Free energy of a spin-1/2 Heisenberg cluster on the cuboctahedron

Quantum spins a, b, c, d, e, f, g, h, i, j, k, l of size 1/2 have H = ΣJ S·S′ = a·b + a·d + b·c + c·j + d·e + d·g + e·j + e·l + f·g + g·l + h·i + h·k + i·j + k·l − 2 (a·c + a·e + b·f + b·h + c·i + d·f + f·h + g·k + i·k + j·l). With ħ and Boltzmann's constant 1, bound F = −T ln Z at T = 2.

Bounds are rounded outwards (lower ones down, upper ones up), and the gaps between them come from the printed numbers.

There are 2¹² = 4096 states. With X = S(S + 1) = 3/4, the means mₙ of Hⁿ over them are m₁ = 0, m₂ = ΣJ²XX′/3 = (14×(3/4)² + 10×4×(3/4)²)/3 = 81/8 and, with eight triangles, abc, ade, bfh, cij, dfg, ejl, gkl and hik, m₃ = (2/3)ΣΠ(JX) − ΣJ³XX′/6 = (2/3)(−7×27/32 − 27/8) − (−297/8)/6 = 0. Exact integer traces give the next ones as 8757/32, −2025/64, 1427607/128, −2688147/512.

Adding angular momenta, b·(a + c) ≥ −1, −2 c·(a + i) ≥ −1, d·(a + e + g) ≥ −5/4, −2 a·e ≥ −1/2, −2 f·(b + d + h) ≥ −3/2, −2 b·h ≥ −1/2, j·(c + e + i) ≥ −5/4, l·(e + k) ≥ −1, g·(f + l) ≥ −1, −2 k·(g + i) ≥ −1, h·(i + k) ≥ −1 and −2 j·l ≥ −1/2, so H ≥ −23/2. Likewise b·(a + c) ≤ 1/2, −2 c·(a + i) ≤ 2, d·(a + e + g) ≤ 3/4, −2 a·e ≤ 3/2, −2 (b·f + b·h + f·h) ≤ 3/2, j·(c + e + i) ≤ 3/4, −2 d·f ≤ 3/2, l·(e + k) ≤ 1/2, g·(f + l) ≤ 1/2, −2 k·(g + i) ≤ 2, h·(i + k) ≤ 1/2 and −2 j·l ≤ 3/2, so H ≤ 27/2.

Z/4096 is the mean over the spectrum of φ(x) = exp(−(1/2)x), whose derivatives alternate in sign. A Gauss, Radau or Lobatto rule replaces the spectrum by a few weighted nodes with the same first K moments. It fixes none, one or both of those two ends as nodes, and the others are the roots of an orthogonal polynomial. By Hermite's remainder it overestimates Z if it has a node at −23/2, and otherwise underestimates it.
K = 2: Radau gives (81/1139) φ(−23/2) + 0.9289 φ(81/92) ≈ 22.34 + 0.60, so F ≥ −22.902.
   Radau gives (18/19) φ(−3/4) + (1/19) φ(27/2) ≈ 1.3784 + 0.0001, so F ≤ −17.277.
K = 3: Lobatto gives 0.04127 φ(−23/2) + 0.9332 φ(6/43) + 0.02551 φ(27/2) ≈ 12.97 + 0.87 + 3×10⁻⁵, so F ≥ −21.891.
   Gauss, from the roots of 8x² − 81, gives 0.5000 φ(−9√2/4) + 0.5000 φ(9√2/4) ≈ 2.454 + 0.102, so F ≤ −18.512.
K = 4: Radau, from the roots of 17586x² − 27991x − 153414, gives 0.0098805 φ(−23/2) + 0.6053 φ(−2.263) + 0.3848 φ(3.855) ≈ 3.104 + 1.877 + 0.056, so F ≥ −19.870.
   Radau, from the roots of 918x² + 1217x − 8382, gives 0.4022 φ(−3.756) + 0.5926 φ(2.431) + 0.005205 φ(27/2) ≈ 2.631 + 0.176 + 6×10⁻⁶, so F ≤ −18.699.
K = 5: Lobatto, from the roots of 1188336x² − 364917x − 10579622, gives 0.006182 φ(−23/2) + 0.51503 φ(−2.8342) + 0.4762 φ(3.141) + 0.002587 φ(27/2) ≈ 1.942 + 2.125 + 0.099 + 3×10⁻⁶, so F ≥ −19.490.
   Gauss, from the roots of x³ + 0.1849x² − 27.03x − 1.872, gives 0.18104 φ(−5.258) + 0.62542 φ(−0.06924) + 0.19354 φ(5.142) ≈ 2.509 + 0.647 + 0.015, so F ≤ −18.943.
K = 6: Radau, from the roots of x³ − 2.06923x² − 23.4400x + 17.7921, gives 0.0020958 φ(−23/2) + 0.27442 φ(−4.3163) + 0.58522 φ(0.72868) + 0.13826 φ(5.6569) ≈ 0.658 + 2.375 + 0.407 + 0.008, so F ≥ −19.112.
   Radau, from the roots of x³ + 1.9583x² − 24.677x − 18.064, gives 0.13459 φ(−5.7202) + 0.5997 φ(−0.7067) + 0.2650 φ(4.469) + 0.0007150 φ(27/2) ≈ 2.3504 + 0.8539 + 0.0284 + 8×10⁻⁷, so F ≤ −18.982.

Twenty traces took 40 s. Gaps are relative to −T ln 4096 − F, which is 2.39 at the last row's midpoint, and some odd K are skipped.
K | F ≥ | F ≤ | gap
6 | −19.112 | −18.982 | 5.4%
7 | −19.067 | −19.019 | 2.0%
8 | −19.035 | −19.024 | 0.46%
9 | −19.0311 | −19.0281 | 0.13%
10 | −19.02913 | −19.02854 | 0.025%
12 | −19.028825 | −19.028801 | 0.0010%
14 | −19.02881257 | −19.02881186 | 3.0×10⁻⁵%
For the lower bound at K = 6, the bond-by-bond floor −31/2 gives −19.256, and the floor −10.16 from a certified diagonalization gives −19.082.

The susceptibility has χT = tr M²e^(−H/T)/Z, with M = ΣSᶻ. The same rules bound that trace, on the spectrum weighted by M², and it is divided by the opposite bound on Z. The mean of M² over all states is ΣX/3 = 3, that of M²H is (2/9)ΣJXX′ = −3/4, and higher powers of H give 405/16, −225/16, 9141/16, −29673/64. With K = 12:
T | F ≥ | F ≤ | χT ≥ | χT ≤
8 | −67.173 | −67.172 | 3.051 | 3.052
4 | −34.517 | −34.516 | 3.017 | 3.018
2 | −19.029 | −19.028 | 2.722 | 2.723
1 | −12.62 | −12.60 | 1.76 | 1.81
1/2 | −11.12 | −10.58 | 0.26 | 2.58